Handy–Bessis bounds for the potential −4/r − 6r + r² (three dimensions, ℓ = 3)

A particle in three dimensions has H = ½p² + V(r), with V = −4/r − 6r + r² and ħ = m = 1. Its angular momentum is ℓ = 3. Bound the lowest level of this sector, E₀.

Bounds, including derived ones, are rounded outwards (lower ones down, upper ones up). Widths and widening factors come from the printed numbers.

The reduced radial function u obeys −0.5u″ + Uu = Eu, with U = 6r⁻² − 4r⁻¹ − 6r + r², and vanishes at the origin like r⁴. The lowest state has no node, so μₜ = ∫rᵗ Gu dr, with G = r⁴, are the moments of a positive measure. For a test function Gh, (H − E)Gh = GR with
  R = −0.5h″ − 4r⁻¹h′ + (r² − 6r − 4r⁻¹ − E)h.
At E = E₀, ∫GRu dr = 0. Taking h = rᵗ gives
  μₜ₊₂ − 6μₜ₊₁ − Eμₜ − 4μₜ₋₁ − 0.5t(t + 7)μₜ₋₂ = 0
With μ₀ = 1, in terms of E, μ₁ and μ₋₁,
  μ₂ = E + 6μ₁ + 4μ₋₁
  μ₃ = 4 + 6E + 36μ₁ + Eμ₁ + 28μ₋₁
  μ₄ = 33 + 36E + E² + 220μ₁ + 12Eμ₁ + 168μ₋₁ + 4Eμ₋₁
  μ₅ = 198 + 224E + 12E² + 1359μ₁ + 108Eμ₁ + E²μ₁ + 1024μ₋₁ + 52Eμ₋₁

Their Hankel matrix must be positive, also when weighted by r⁻¹. For instance,
  μ₂ − μ₁² = E + 6μ₁ + 4μ₋₁ − μ₁² ≥ 0
  μ₁μ₃ − μ₂² = −E² + 4μ₁ − 6Eμ₁ − 8Eμ₋₁ + Eμ₁² − 20μ₁μ₋₁ − 16μ₋₁² ≥ 0
Where that fails, some h has R > 0, which the integral above forbids at E₀. At E = −9.1,
  h = r⁶ − 20r⁵ + 155r⁴ − 580r³ + 1100r² − 1243r + 1232
  h′ = 6r⁵ − 100r⁴ + 620r³ − 1740r² + 2200r − 1243
  h″ = 30r⁴ − 400r³ + 1860r² − 3480r + 2200
  R = r⁸ − 26r⁷ + 284.1r⁶ − 1696r⁵ + 6031.5r⁴ − 13141r³ + 17610r² − 14403.3r + 6283.2 + 44r⁻¹
R is positive for r > 0, with minimum 2.3 at r ≈ 2.97. As h > 0 too, the local energy E + R/h exceeds E, and E₀ > −9.1 (Barta).
At E = −8.8,
  h = r⁶ − 30r⁵ + 366r⁴ − 2307r³ + 7826r² − 13225r + 8227
  h′ = 6r⁵ − 150r⁴ + 1464r³ − 6921r² + 15652r − 13225
  h″ = 30r⁴ − 600r³ + 4392r² − 13842r + 15652
  R = r⁸ − 36r⁷ + 554.8r⁶ − 4771r⁵ + 24969.8r⁴ − 81046.6r³ + 157621.8r² − 162441r + 54863.6 + 19992r⁻¹
R is positive for r > 0, with minimum 0.93 at r ≈ 3.83. Here h changes sign at r ≈ 1.38 and 4.82. Kept only where h < 0, so that hR < 0, the test function is a trial state of energy below E, so E₀ < −8.8.
The table has the best bounds found as more moments are used, each with an exactly checked h. Diagonalization guides the search for E. The interval's width is relative to the first excitation energy in this sector, E₁ − E₀ ≈ 1.51.

moments up to | matrix size | E₀ | width | seconds
r² | 2 | none | — | 0.01
r⁴ | 3 | ≥ −12.58 | — | 0.03
r⁶ | 4 | [−9.79, −8.22] | 1.0 | 0.03
r⁸ | 5 | [−9.05, −8.81] | 0.16 | 0.03
r¹⁰ | 6 | [−8.941, −8.86] | 0.054 | 0.04
r¹² | 7 | [−8.938, −8.9194] | 0.012 | 0.05
r¹⁴ | 8 | [−8.9249, −8.9195] | 0.0036 | 0.05
r¹⁶ | 9 | [−8.9244, −8.9229] | 9.9×10⁻⁴ | 0.07
r²⁰ | 11 | [−8.923532, −8.923457] | 5.0×10⁻⁵ | 0.1
r²⁴ | 13 | [−8.9235060, −8.9235012] | 3.2×10⁻⁶ | 0.1
r²⁸ | 15 | [−8.92350516, −8.92350491] | 1.7×10⁻⁷ | 0.3

With moments up to r¹⁰: leaving out the matrix weighted by r⁻¹ widens the interval to [−9.03, −8.83], by a factor of 2.5. Any positive factor may multiply both the measure and the test function, which changes the recursion. With moments up to r¹⁰, and factors scaled to the diagonalized state's size:

factor | E₀ | width
exp(−0.6r) | [−8.960, −8.912] | 0.032
exp(−1.5r) | [−8.933, −8.894] | 0.026
exp(−4r) | [−9.00, −8.903] | 0.064
exp(−0.1r²) | [−8.938, −8.9200] | 0.012
exp(−0.2r²) | [−8.9243, −8.9190] | 0.0035
exp(−0.6r²) | [−12.66, −8.897] | 2.5

With the factor exp(−0.2r²),
  R = −0.5h″ + (0.4r − 4r⁻¹)h′ + (0.92r² − 6r + 1.8 − 4r⁻¹ − E)h
  0.92μₜ₊₂ − 6μₜ₊₁ + [0.2(2t + 9) − E]μₜ − 4μₜ₋₁ − 0.5t(t + 7)μₜ₋₂ = 0
At E = −8.96,
  h = r⁴ − 12r³ + 48r² − 74r + 54
  h′ = 4r³ − 36r² + 96r − 74
  h″ = 12r² − 72r + 96
  R = 0.92r⁶ − 17.04r⁵ + 128.52r⁴ − 503.6r³ + 1074.56r² − 1161.84r + 445.04 + 80r⁻¹
R is positive for r > 0, with minimum 0.10 at r ≈ 3.06. Also h > 0, so E₀ > −8.96.
At E = −8.917,
  h = r⁶ − 18.3r⁵ + 130r⁴ − 453r³ + 835r² − 848.5r + 287.6
  h′ = 6r⁵ − 91.5r⁴ + 520r³ − 1359r² + 1670r − 848.5
  h″ = 30r⁴ − 366r³ + 1560r² − 2718r + 1670
  R = 0.92r⁸ − 22.836r⁷ + 242.517r⁶ − 1433.4811r⁵ + 5121.61r⁴ − 11160.021r³ + 13924.287r² − 7703.3745r − 1038.7908 + 2243.6r⁻¹
R is positive for r > 0, with minimum 0.043 at r ≈ 2.74. Here h changes sign at r ≈ 0.586 and 5.18, so E₀ < −8.917.

moments up to | E₀ with this factor | width | seconds
r² | none | — | 0.009
r⁴ | [−10.35, −8.76] | 1.1 | 0.03
r⁶ | [−8.948, −8.78] | 0.11 | 0.03
r⁸ | [−8.947, −8.9188] | 0.019 | 0.04
r¹⁰ | [−8.9243, −8.9190] | 0.0035 | 0.04
r¹² | [−8.9243, −8.92337] | 6.2×10⁻⁴ | 0.05
r¹⁴ | [−8.923528, −8.92337] | 1.0×10⁻⁴ | 0.06
r¹⁶ | [−8.923525, −8.9235014] | 1.6×10⁻⁵ | 0.07
r²⁰ | [−8.92350550, −8.92350495] | 3.6×10⁻⁷ | 0.1
r²⁴ | [−8.92350506, −8.92350504] | 1.3×10⁻⁸ | 0.2

Let E* be the lowest level for ℓ = 4. With test functions r⁵ exp(−0.2r²) h,
  R = −0.5h″ + (0.4r − 5r⁻¹)h′ + (0.92r² − 6r + 2.2 − 4r⁻¹ − E)h
  0.92μₜ₊₂ − 6μₜ₊₁ + [0.2(2t + 11) − E]μₜ − 4μₜ₋₁ − 0.5t(t + 9)μₜ₋₂ = 0
  μ₂ = (−55 + 25E + 150μ₁ + 100μ₋₁)/23
  μ₃ = (−5950 + 3750E + 21005μ₁ + 575Eμ₁ + 17875μ₋₁)/529
  μ₄ = (−652150 + 487750E + 14375E² + 2944900μ₁ + 172500Eμ₁ + 2508750μ₋₁ + 57500Eμ₋₁)/12167
At E = −8.51,
  h = r⁴ − 11r³ + 38r² − 45.5r + 39.2
  h′ = 4r³ − 33r² + 76r − 45.5
  h″ = 12r² − 66r + 76
  R = 0.92r⁶ − 16.12r⁵ + 113.27r⁴ − 404.87r³ + 764.444r² − 694.705r + 183.832 + 70.7r⁻¹
R is positive for r > 0, with minimum 0.073 at r ≈ 3.15. Also h > 0, so E* > −8.51.
At E = −8.446,
  h = r⁶ − 17r⁵ + 107r⁴ − 305r³ + 422r² − 364r − 7
  h′ = 6r⁵ − 85r⁴ + 428r³ − 915r² + 844r − 364
  h″ = 30r⁴ − 340r³ + 1284r² − 1830r + 844
  R = 0.92r⁸ − 21.64r⁷ + 213.486r⁶ − 1141.582r⁵ + 3551.562r⁴ − 6312.91r³ + 5445.772r² − 176.744r − 3260.522 + 1848r⁻¹
R is positive for r > 0, with minimum 0.20 at r ≈ 2.58. Here h changes sign at r ≈ 5.23, so E* < −8.446.
Moments up to r²⁴ put E* in [−8.45836674, −8.45836672], and E* − E₀ in [0.46513830, 0.46513834].